A donor in a parabolic wire and a parallel magnetic field

The confinement has ω_x = 0.5 and ω_y = 2, and B = 0.5 lies along z. In effective atomic units and without spin, H = ½(p + A)² + 0.125x² + 2y² − 1/r, with A = (−0.4y, 0.1x, 0). Enclose E, the lowest level with even parity under (x, y) → (−x, −y) and even parity under z → −z, in the 3D continuum.

Bounds, including intermediate ones, are rounded outwards (lower ones down, upper ones up). Gaps and percentages come from the printed numbers.

Expanded, H = H₀ − 1/r with H₀ = ½p² + 0.13x² + 2.08y² + 0.1x p_y − 0.4y p_x. Its normal modes have Ω⁴ − 4.5Ω² + 1 = 0, or Ω = 0.4842 and 2.065, and motion along z is free. So its spectrum in the sector starts at E₀ ≈ 1.275.

By the diamagnetic inequality, 0.335(p + A)² − 1/r ≥ −0.5/0.67. The rest of H is at least 0.722, so E ≥ −0.025. Giving 0.335p² to the attraction puts its level n = 1 at −0.5/0.67. Then H₀ − 0.335p² has Ω⁴ − 1.539Ω² + 0.09193 = 0, or Ω = 0.2495 and 1.215, so it's at least 0.732. Together, E ≥ −0.015. From above, the trial function e^(−λr) with nℓ, m = 1s, 0 has ⟨H⟩ = 0.5λ² − λ + 2.21/λ², and λ = 1.8 gives E ≤ 0.503.

To prove E ≥ ε, show that H − ε has no negative eigenvalue. For a share t of the kinetic energy, write H − ε = [t(p² + λ²)/2 − 1/r] + W. The bracket is diagonal in the Sturmians, which are Coulomb functions with the common exponent λ and ⟨1/r⟩ = 1. Its entries are tλn − 1, with n = radial nodes + ℓ + 1, so only the first few are negative. If W ≥ 0, then W ≥ WP(PWP)⁻¹PW for any projector P (Aronszajn), and with P on a few Sturmians that leaves a finite matrix. For one function φ, with w = ⟨s, Wφ⟩ on each Sturmian s, the determinant changes sign, so that one negative eigenvalue is lifted, if ⟨φ, Wφ⟩ + Σw²/(tλn − 1) < 0. Sturmians left out of a table have w = 0.

Take t = 0.36, λ = 2.2 and ε = 0.139. Then H₀ − 0.18p² has Ω⁴ − 2.9088Ω² + 0.391375 = 0, or Ω = 0.376065 and 1.66354, so it's at least 1.0198. That is at least ε + tλ²/2 = 1.0102, so W ≥ 0. For the single Sturmian φ with nℓ, m = 1s, 0,
  Wφ = [1.408/r − 2.559 + 0.13x² + 2.08y² + 0.1x p_y − 0.4y p_x]φ.
The table has each operator's element between s and φ at λ = 1. By scaling, w is their sum with the weights −2.559/2.2 ≈ −1.16318, 0.13/2.2³ ≈ 0.0122089, 2.08/2.2³ ≈ 0.195342, 0.1/2.2 ≈ 0.0454545 and −0.4/2.2 ≈ −0.181818, plus 1.408 for s = φ.
s (nℓ, m) | overlap | x² | y² | x p_y | y p_x | w | tλn − 1 | w²/(tλn − 1)
1s, 0 | 1 | 1 | 1 | 0 | 0 | 0.45237 | −0.208 | −0.98384
2s, 0 | −√2/2 | −3√2/2 | −3√2/2 | 0 | 0 | 0.38221 | 0.584 | 0.25014
3s, 0 | 0 | √3 | √3 | 0 | 0 | 0.35949 | 1.376 | 0.093919
3d, 2 | 0 | 3/2 | −3/2 | 1/2 | 1/2 | −0.34288 | 1.376 | 0.085441
3d, 0 | 0 | −√6/2 | −√6/2 | 0 | 0 | −0.25420 | 1.376 | 0.046960
3d, −2 | 0 | 3/2 | −3/2 | −1/2 | −1/2 | −0.20652 | 1.376 | 0.030996
4s, 0 | 0 | −1/2 | −1/2 | 0 | 0 | −0.10378 | 2.168 | 0.0049678
4d, 2 | 0 | −√6/4 | √6/4 | 0 | 0 | 0.11215 | 2.168 | 0.0058015
4d, 0 | 0 | 1/2 | 1/2 | 0 | 0 | 0.10378 | 2.168 | 0.0049678
4d, −2 | 0 | −√6/4 | √6/4 | 0 | 0 | 0.11215 | 2.168 | 0.0058015
The last column and ⟨φ, Wφ⟩ = 0.45237 add up to −0.0025 < 0. That lifts the bracket's only negative entry, so E ≥ 0.139.

Now P takes all Sturmians with n ≤ N. The upper bound is Rayleigh–Ritz's in the same shells, with its own λ, and both are checked in interval arithmetic.
N | functions | λ | t | lower | upper | gap/binding | seconds, given λ
1 | 1 | 2.2 | 0.36 | 0.140 | 0.51 | 0.36 | 0.03
2 | 2 | 3 | 0.216 | 0.153 | 0.41 | 0.25 | 0.04
3 | 6 | 2.4 | 0.298 | 0.207 | 0.267 | 0.058 | 0.04
5 | 19 | 3 | 0.2 | 0.2248 | 0.2396 | 0.014 | 0.04
7 | 44 | 3 | 0.2 | 0.2330 | 0.23540 | 0.0023 | 0.04
10 | 110 | 3 | 0.2 | 0.23443 | 0.23477 | 3.3e-4 | 0.09
14 | 280 | 4 | 0.12 | 0.234634 | 0.2346557 | 2.1e-5 | 0.4
17 | 489 | 4 | 0.12 | 0.2346496 | 0.2346513 | 1.6e-6 | 1
With E₀ ≈ 1.27475488, the binding energy obeys 1.0401035 ≤ E₀ − E ≤ 1.0401053, and relative gaps use its lower end. The earlier lower bounds fall short of the best upper one by 25% (diamagnetic inequality), 24% (shared kinetic energy) and 9.2% (one-function projection). For a host like InAs (mass 0.023, permittivity 15) the energy unit is 2.78 meV, so this level lies about 2.89 meV below E₀ at 0.276 T.

Perturbation theory from −1/2 adds 2.21 at first order, and −17.50 (ℓ = 0) and −13.60 (ℓ = 2) at second order. Its total, −29.4, is below the best lower bound by 2850% of the binding energy.

Keeping only the lowest angular momenta, at N = 14 and the same λ, with t searched afresh:
max ℓ | its weight in ψ at N = 17 (uncertified) | lower | upper
0 | 0.9439 | 0.148 | 0.39
2 | 0.0513 | 0.217 | 0.255
4 | 0.0042 | 0.2306 | 0.2378
6 | 4.5e-4 | 0.23372 | 0.23519
8 | 5.9e-5 | 0.23443 | 0.23476

The best Ritz function's moments (uncertified), with the first trial's in brackets, are ⟨1/r⟩ ≈ 1.46 (1.80), ⟨x²⟩ ≈ 0.445 (0.309), ⟨y²⟩ ≈ 0.205 (0.309), ⟨z²⟩ ≈ 0.568 (0.309) and ⟨L_z⟩ ≈ 0.0133 (0).

Other levels, bounded the same way:
sector | level | lower | upper | level − E ≥ | ≤
odd m, even in z | 1 | 1.2388 | 1.2401 | 1.0041 | 1.0055

The sector's lowest level of H + gy² is concave in g, and its slope is the mean ⟨y²⟩. So the chords between lower bounds at ±g and E ≤ 0.2346513 enclose that mean.
g | lower at g | lower at −g | mean ≥ | ≤
0.04 | 0.2428109 | 0.2264220 | 0.2039 | 0.2058
0.004 | 0.2354687 | 0.2338299 | 0.2043 | 0.2054
0.0004 | 0.2347315 | 0.2345677 | 0.2005 | 0.2090